Bazley's projection for a perturbed oscillator in four dimensions

(a) A particle in four dimensions has H = −∇² + V with V = V₀ + P, V₀ = r² and P = 3r⁴/5 (ħ²/2m = 1). E₀ is its lowest energy with angular momentum ℓ = 1. Bound E₀ from below using only matrix elements of 1/P.
(b) As in (a), with ℓ = 3.

Bounds are rounded outwards (lower ones down, upper ones up). Gaps and percentages come from the rounded numbers as printed.

(a) Writing ψ = rYf(r), with Y a spherical harmonic, makes f a radial function in 6 dimensions, with ∇²f = f″ + 5f′/r and weight r⁵.

With V₀ alone the levels are eₙ = 4n + 6, so E₀ ≥ 6. As P > 0, Cauchy–Schwarz gives P ≥ Σ|φᵢ⟩(M⁻¹)ᵢⱼ⟨φⱼ| over the first few eigenfunctions, with Mᵢⱼ = (φᵢ, φⱼ/P). This leaves all other levels unmoved. Here 1/P = 5/(3r⁴). In units of ‖φ₀‖², integrals are averages over e^(−r²), with ⟨rⁿ⁺²⟩/⟨rⁿ⟩ = (n + 6)/2.

Start with φ₀ = e^(−r²/2):
  M₀₀ = ⟨5/(3r⁴)⟩ = 5/6
The lowest level moves to 6 + 6/5 = 36/5, which is under e₁ = 10 and so bounds E₀.

Add φ₁ = (1 − r²/3)e^(−r²/2), of energy 10 and squared norm 1/3:
  M₀₁ = ⟨5/(3r⁴) − 5/(9r²)⟩ = 5/6 − 5/18 = 5/9
  M₁₁ = ⟨5/(3r⁴) − 10/(9r²) + 5/27⟩ = 5/6 − 5/9 + 5/27 = 25/54
On this span the operator is diag(e) + M⁻¹diag(‖φ‖²) = [[12, −12/5], [−36/5, 68/5]]. Its characteristic equation 25E² − 640E + 3648 = 0 has no root below 8.56, which is under e₂ = 14 and so bounds E₀.

Add φ₂ = (1 − 2r²/3 + r⁴/12)e^(−r²/2), of energy 14 and squared norm 1/6:
  M₀₂ = ⟨5/(3r⁴) − 10/(9r²) + 5/36⟩ = 5/6 − 5/9 + 5/36 = 5/12
  M₁₂ = ⟨5/(3r⁴) − 5/(3r²) + 55/108 − 5r²/108⟩ = 5/6 − 5/6 + 55/108 − 5/36 = 10/27
  M₂₂ = ⟨5/(3r⁴) − 20/(9r²) + 55/54 − 5r²/27 + 5r⁴/432⟩ = 5/6 − 10/9 + 55/54 − 5/9 + 5/36 = 35/108
On this span the operator is diag(e) + M⁻¹diag(‖φ‖²) = [[66/5, −24/5, 6/5], [−72/5, 28, −36/5], [36/5, −72/5, 106/5]]. Its characteristic equation 125E³ − 7800E² + 132700E − 657168 = 0 has no root below 9.161, which is under e₃ = 18 and so bounds E₀.

Upper bound. Take f = (1 + r²/3)φ with φ = e^(−7r²/6). Averaging over the normalized φ², ⟨rⁿ⁺²⟩/⟨rⁿ⟩ = 3(n + 6)/14, so ⟨r²⟩ = 9/7, ⟨r⁴⟩ = 108/49, ⟨r⁶⟩ = 1620/343 and ⟨r⁸⟩ = 29160/2401. Then
  norm = ⟨r⁴/9 + 2r²/3 + 1⟩ = 12/49 + 6/7 + 1 = 103/49
  kinetic = ⟨49r⁶/81 + 70r⁴/27 + 25r²/9⟩ = 20/7 + 40/7 + 25/7 = 85/7
  potential = ⟨r⁸/15 + 23r⁶/45 + 19r⁴/15 + r²⟩ = 1944/2401 + 828/343 + 684/245 + 9/7 = 87651/12005
and E₀ ≤ (85/7 + 87651/12005)/(103/49) < 9.251.

So 9.161 ≤ E₀ ≤ 9.251, a gap of 2.8% of the shift that P causes (3.24). Numerically (uncertified) E₀ ≈ 9.2360. On the same scale the lower bounds 6.000, 7.200, 8.560 and 9.161 miss it by 100%, 63%, 21% and 2.3%, and the upper by 0.46%.

(b) Writing ψ = r³Yf(r), with Y a spherical harmonic, makes f a radial function in 10 dimensions, with ∇²f = f″ + 9f′/r and weight r⁹.

With V₀ alone the levels are eₙ = 4n + 10, so E₀ ≥ 10. Here 1/P = 5/(3r⁴). In units of ‖φ₀‖², integrals are averages over e^(−r²), with ⟨rⁿ⁺²⟩/⟨rⁿ⟩ = (n + 10)/2.

Start with φ₀ = e^(−r²/2):
  M₀₀ = ⟨5/(3r⁴)⟩ = 5/36
The lowest level moves to 10 + 36/5 = 86/5, but e₁ = 14 stays put and caps the bound.

Add φ₁ = (1 − r²/5)e^(−r²/2), of energy 14 and squared norm 1/5:
  M₀₁ = ⟨5/(3r⁴) − 1/(3r²)⟩ = 5/36 − 1/12 = 1/18
  M₁₁ = ⟨5/(3r⁴) − 2/(3r²) + 1/15⟩ = 5/36 − 1/6 + 1/15 = 7/180
On this span the operator is diag(e) + M⁻¹diag(‖φ‖²) = [[134/5, −24/5], [−24, 26]]. Its characteristic equation 5E² − 264E + 2908 = 0 has no root below 15.65, which is under e₂ = 18 and so bounds E₀.

Add φ₂ = (1 − 2r²/5 + r⁴/30)e^(−r²/2), of energy 18 and squared norm 1/15:
  M₀₂ = ⟨5/(3r⁴) − 2/(3r²) + 1/18⟩ = 5/36 − 1/6 + 1/18 = 1/36
  M₁₂ = ⟨5/(3r⁴) − 1/r² + 17/90 − r²/90⟩ = 5/36 − 1/4 + 17/90 − 1/18 = 1/45
  M₂₂ = ⟨5/(3r⁴) − 4/(3r²) + 17/45 − 2r²/45 + r⁴/540⟩ = 5/36 − 1/3 + 17/45 − 2/9 + 1/18 = 1/60
On this span the operator is diag(e) + M⁻¹diag(‖φ‖²) = [[28, −36/5, 6/5], [−36, 50, −12], [18, −36, 36]]. Its characteristic equation 5E³ − 570E² + 17476E − 155016 = 0 has no root below 16.28, which is under e₃ = 22 and so bounds E₀.

Upper bound. Take f = φ = e^(−r²). Averaging over the normalized φ², ⟨rⁿ⁺²⟩/⟨rⁿ⟩ = (n + 10)/4, so ⟨r²⟩ = 5/2 and ⟨r⁴⟩ = 15/2. Then
  norm = 1
  kinetic = ⟨4r²⟩ = 10
  potential = ⟨3r⁴/5 + r²⟩ = 9/2 + 5/2 = 7
and E₀ ≤ (10 + 7) = 17.

So 16.28 ≤ E₀ ≤ 17.00, a gap of 10% of the shift that P causes (6.91). Numerically (uncertified) E₀ ≈ 16.909. On the same scale the lower bounds 10.00, 14.00, 15.65 and 16.28 miss it by 100%, 42%, 18% and 9.1%, and the upper by 1.3%.